H in a cavity of radius 10 and in an electric field of 0.01, m = 2: a lower bound from the local energy, built term by term

An electron moves at distance r from a nucleus of charge 1 fixed at the origin. An electric field of 0.01 is parallel to z. A hard wall confines it to r ≤ 10. E is the lowest level with angular momentum 2 about the z axis. In atomic units
  H = −∇²/2 + V, with V = z/100 − 1/r.
A large variational calculation gives E ≈ −0.012528 (computed). The task is to prove a lower bound without a basis set.

The configurations are |z| ≤ r with r ≤ 10. The lowest state is unique and has no nodes beyond those that its symmetry forces, so it is χ times a function of r and z, where χ = (x + iy)². As ∇²χ = 0, ∇²(χf) = χΔf, where Δf = ∇²f + 2∇χ·∇f/χ. Then
  |∇r|² = 1, |∇z|² = 1, ∇r·∇z = z/r, Δr = 6/r, Δz = 0.

The local energy of φ = χ exp(−S) is
  W = Hφ/φ = V + ΔS/2 − |∇S|²/2.
For any state ψ of this form, integration by parts gives ⟨ψ|H − W|ψ⟩ = ∫|∇ψ − ψ∇φ/φ|²/2 ≥ 0, so E ≥ inf W (Barta's inequality). Here S must be finite inside the region. It may have cusps, but no kink across a surface, which would add a delta function to W. W is concave in the coefficients of S, so optimizing them is a convex problem with one constraint for each configuration, and only a few constraints are active. Adding a multiple of f to S changes W at the rate Δf/2 − ∇S·∇f. It can raise the best bound by at most its coefficient times the sum of these rates, weighted by the active constraints' Lagrange multipliers. Limits are for ε → 0⁺. Where W diverges, the constraint is that its leading coefficient is not negative, and the rates are those of that coefficient. The rates use the printed coefficients. Multipliers and optimized values are only computed. The multipliers add up to 1, apart from those where W diverges, and negligible ones are left out. “Proved” means that W ≥ the bound, with its denominators cleared, was verified rigorously for all configurations by Bernstein subdivision. Proved bounds are rounded down, and the gaps and their percentages come from the bounds and E as printed.

Start with S = αr + βz + γ ln(10 − r), for which
  W = (3α − 1)/r − β²/2 + z/100 − 3γ/(r(10 − r)) − γ/(2(10 − r)²) − (α − γ/(10 − r))²/2 − βz(α − γ/(10 − r))/r.
With γ = −0.92, β = 0.114 and α = 0.278, E ≥ −0.0228 is proved, which leaves a gap of 0.010 to the computed E.
At the optimum, the active constraints are:
  (1) r = 6.6, z = −6.6 (along −z): multiplier 0.62
  (2) r = 3.7, z = 3.7 (along +z): multiplier 0.28
  (3) r = 9, z = 9 (along +z): multiplier 0.1
Constraint (1) lies on z = −r, where
  W = (3α − 1)/r − r/100 − 3γ/(r(10 − r)) − γ/(2(10 − r)²) − (α − β − γ/(10 − r))²/2.

Each new term comes from a scan of simple ones, with constants sized from the variational wave function. Every candidate in turn is added, with all the coefficients roughly optimized, and one is picked by how much of the gap it closes, with a penalty for a long Δf. The other candidates shown are sampled afterwards, favouring those that gain, but leaving out any that beat it or nearly tie. Pairs of the candidates shown are tried too, though some may be skipped. A pair is kept only if it looks clearly better than those tried that include the term picked and have no tiny coefficient. The search also tries dropping a term that it added earlier, or changing any constant in it. These tries are reported only when they are adopted.

Round 1. About 45 candidates are tried for a term δf, including these:
  f = z³/r², Δf = 6z/r² − 18z³/r⁴.
  f = r³, Δf = 24r.
  f = r², Δf = 14.
  f = ln(20 + r + z), Δf = 6/(r(20 + r + z)) − 2/(20 + r + z)² − 2z/(r(20 + r + z)²).
  f = z², Δf = 2.
  f = z³, Δf = 6z.
With all the coefficients optimized again:
  f | rates at (1), (2), (3) | weighted sum | best δ | bound
  z³/r² | 1.34, −2.16, −1.98 | 0.028 | no gain (meaning under about 1% of what is left to gain)
  r³ | 22.4, 22.3, −211 | −0.97 | no gain
  r² | 1.26, 3.02, −16.6 | −0.033 | no gain
  ln(20 + r + z) | 0.023, −0.012, −0.062 | 0.0047 | 1.1 | −0.0205
  z² | −4.7, −3.0, −23 | −6.1 | −0.0014 | −0.0195
  z³ | 37, −11, −290 | −9.1 | −0.000053 | −0.0225
Keep z², so that S = αr + βz + γ ln(10 − r) + δz².
With δ = −0.0014, γ = −0.98, β = 0.11 and α = 0.265, E ≥ −0.0197 is proved, which leaves a gap of 0.0072.
At the optimum, the active constraints are:
  (1) r = 6.2, z = −2.1 (at 110° to +z): multiplier 0.94
  (2) r = 2.8, z = 2.8 (along +z): multiplier 0.05
  (3) r = 9.6, z = 9.6 (along +z): multiplier 0.01
Constraint (2) lies on z = r, where
  W = (3α − 1)/r + δ + r/100 − 3γ/(r(10 − r)) − γ/(2(10 − r)²) − (α + β + 2δr − γ/(10 − r))²/2.

Round 2. About 45 candidates are tried for a term ηf, including these:
  f = r³.
  f = ln(100 + r² − z²), Δf = 12/(100 + r² − z²) − 4r²/(100 + r² − z²)² + 4z²/(100 + r² − z²)².
  f = ln(5 + z²), Δf = 2/(5 + z²) − 4z²/(5 + z²)².
  f = r²z, Δf = 18z.
  f = 1/(5 + r + z), Δf = −6/(r(5 + r + z)²) + 4/(5 + r + z)³ + 4z/(r(5 + r + z)³).
  f = ln(2 + z²), Δf = 2/(2 + z²) − 4z²/(2 + z²)².
With all the coefficients optimized again:
  f | rates at (1), (2), (3) | weighted sum | best η | bound
  r³ | 19, 22, −660 | 12 | 0.00018 | −0.0181
  ln(100 + r² − z²) | −0.0018, 0.06, 0.06 | 0.0019 | 0.17 | −0.0193
  ln(5 + z²) | −0.021, −0.24, −0.56 | −0.037 | −0.0043 | −0.0194
  r²z | −4.0, 13, −690 | −10 | −0.00014 | −0.0187
  1/(5 + r + z) | 0.0010, 0.0028, 0.0093 | 0.0012 | 0.37 | −0.0191
  ln(2 + z²) | −0.099, −0.35, −0.58 | −0.12 | −0.0017 | −0.0193
Keep r³, so that S = αr + βz + γ ln(10 − r) + δz² + ηr³.
With η = 0.0002, δ = −0.002, γ = −0.96, β = 0.1 and α = 0.255, E ≥ −0.0184 is proved, which leaves a gap of 0.0059.
At the optimum, the active constraints are:
  (1) r = 6.7, z = −2.5 (at 112° to +z): multiplier 0.87
  (2) r = 2.1, z = 2.1 (along +z): multiplier 0.11
  (3) r = 9.4, z = 5.9 (at 51° to +z): multiplier 0.02

Round 3. About 40 candidates are tried for a term ζf, including these:
  f = z/(10 + r²), Δf = 8r²z/(10 + r²)³ − 18z/(10 + r²)².
  f = z³.
  f = ln(5 + r + z), Δf = 6/(r(5 + r + z)) − 2/(5 + r + z)² − 2z/(r(5 + r + z)²).
  f = z³/r².
With all the coefficients optimized again:
  f | rates at (1), (2), (3) | weighted sum | best ζ | bound
  z/(10 + r²) | 0.00073, −0.091, 0.0062 | −0.0093 | −0.22 | −0.0168
  z³ | −5.6, 0.072, −120 | −7.3 | −0.00019 | −0.0172
  ln(5 + r + z) | −0.0053, 0.029, −0.15 | −0.0044 | −0.12 | −0.0176
  z³/r² | −0.11, −3.3, −0.57 | −0.47 | −0.0039 | −0.0171
Keep z/(10 + r²), so that S = αr + βz + γ ln(10 − r) + δz² + ηr³ + ζz/(10 + r²).
With ζ = −0.2, η = 0.0003, δ = −0.002, γ = −0.92, β = 0.109 and α = 0.2473, E ≥ −0.017 is proved, which leaves a gap of 0.0045.
At the optimum, the active constraints are:
  (1) r = 6.1, z = −2.4 (at 113° to +z): multiplier 0.887
  (2) r = 9, z = 4.6 (at 59° to +z): multiplier 0.09
  (3) r = 0.9, z = 0.9 (along +z): multiplier 0.02
  (4) r = 3, z = −1 (at 109° to +z): multiplier 0.003

Round 4. About 35 candidates are tried for a term κf, including these:
  f = rz², Δf = 2r + 10z²/r.
  f = r²z.
  f = ln(2 + r − z), Δf = 6/(r(2 + r − z)) − 2/(2 + r − z)² + 2z/(r(2 + r − z)²).
  f = ln(30 + r² − z²), Δf = 12/(30 + r² − z²) − 4r²/(30 + r² − z²)² + 4z²/(30 + r² − z²)².
  f = rz, Δf = 8z/r.
  f = ln(30 + r²), Δf = 14/(30 + r²) − 4r²/(30 + r²)².
  f = z³.
With all the coefficients optimized again:
  f | rates at (1), (2), (3), (4) | weighted sum | best κ | bound
  rz² | 5.5, −66, 4.3, 4.2 | −0.96 | −0.00012 | −0.0168
  r²z | −4.6, −120, 7.0, −6.7 | −15 | −0.00027 | −0.0143
  ln(2 + r − z) | −0.019, −0.048, 1.7, 0.067 | 0.013 | 0.0047 | −0.0168
  ln(30 + r² − z²) | −0.0053, −0.13, 0.2, 0.093 | −0.012 | −0.026 | −0.0167
  rz | 0.088, −10, 3.2, −0.91 | −0.76 | −0.0041 | −0.0149
  ln(30 + r²) | 0.0025, −0.16, 0.20, 0.11 | −0.0079 | −0.12 | −0.0167
  z³ | −5.7, −32, 1.6, −2.9 | −7.9 | −0.00016 | −0.0160
Keep r²z, so that S = αr + βz + γ ln(10 − r) + δz² + ηr³ + ζz/(10 + r²) + κr²z.
With κ = −0.00027, ζ = −0.37, η = 0.00019, δ = −0.0008, γ = −0.99, β = 0.123 and α = 0.245, E ≥ −0.01445 is proved, which leaves a gap of 0.0019.
At the optimum, the active constraints are:
  (1) r = 7.2, z = −2.6 (at 111° to +z): multiplier 0.675
  (2) r = 4.1, z = 2 (at 61° to +z): multiplier 0.26
  (3) r = 2.2, z = −2.2 (along −z): multiplier 0.06
  (4) r = 9.68, z = 8 (at 34° to +z): multiplier 0.005

Round 5. Try other constants in the term z/(10 + r²), written as z/(k + r²):
  k = 2: −0.01612
  k = 5: −0.01513
  k = 30: −0.01335
  k = 50: −0.01317
Keep k = 50, so that S = αr + βz + γ ln(10 − r) + δz² + ηr³ + ζz/(50 + r²) + κr²z.
With κ = −0.00054, ζ = −3.7, η = 0.00018, δ = −0.0002, γ = −0.998, β = 0.1686 and α = 0.2458, E ≥ −0.0132 is proved, which leaves a gap of 0.00067.

So far, S = 0.2458r + 0.1686z − 0.998 ln(10 − r) − 0.0002z² + 0.00018r³ − 3.7z/(50 + r²) − 0.00054r²z
gives E ≥ −0.0132. The gap is 6.5% of the first one. Optimized, all the terms give −0.01317, and leaving out one that was added earlier would give:
  without z²: −0.01352
  without r³: −0.0157
  without z/(50 + r²): −0.0178

The search went further. Those steps are left out, as each gained little or was not proved, but they did lead to a better bound. The best one proved is E ≥ −0.01304, which leaves a gap of 0.00051, and comes from
  S = 0.2446r + 0.1659z − 0.994 ln(10 − r) + 0.000196r³ − 3.56z/(50 + r²) − 0.00051r²z − 0.001z²/r − 0.000017z³.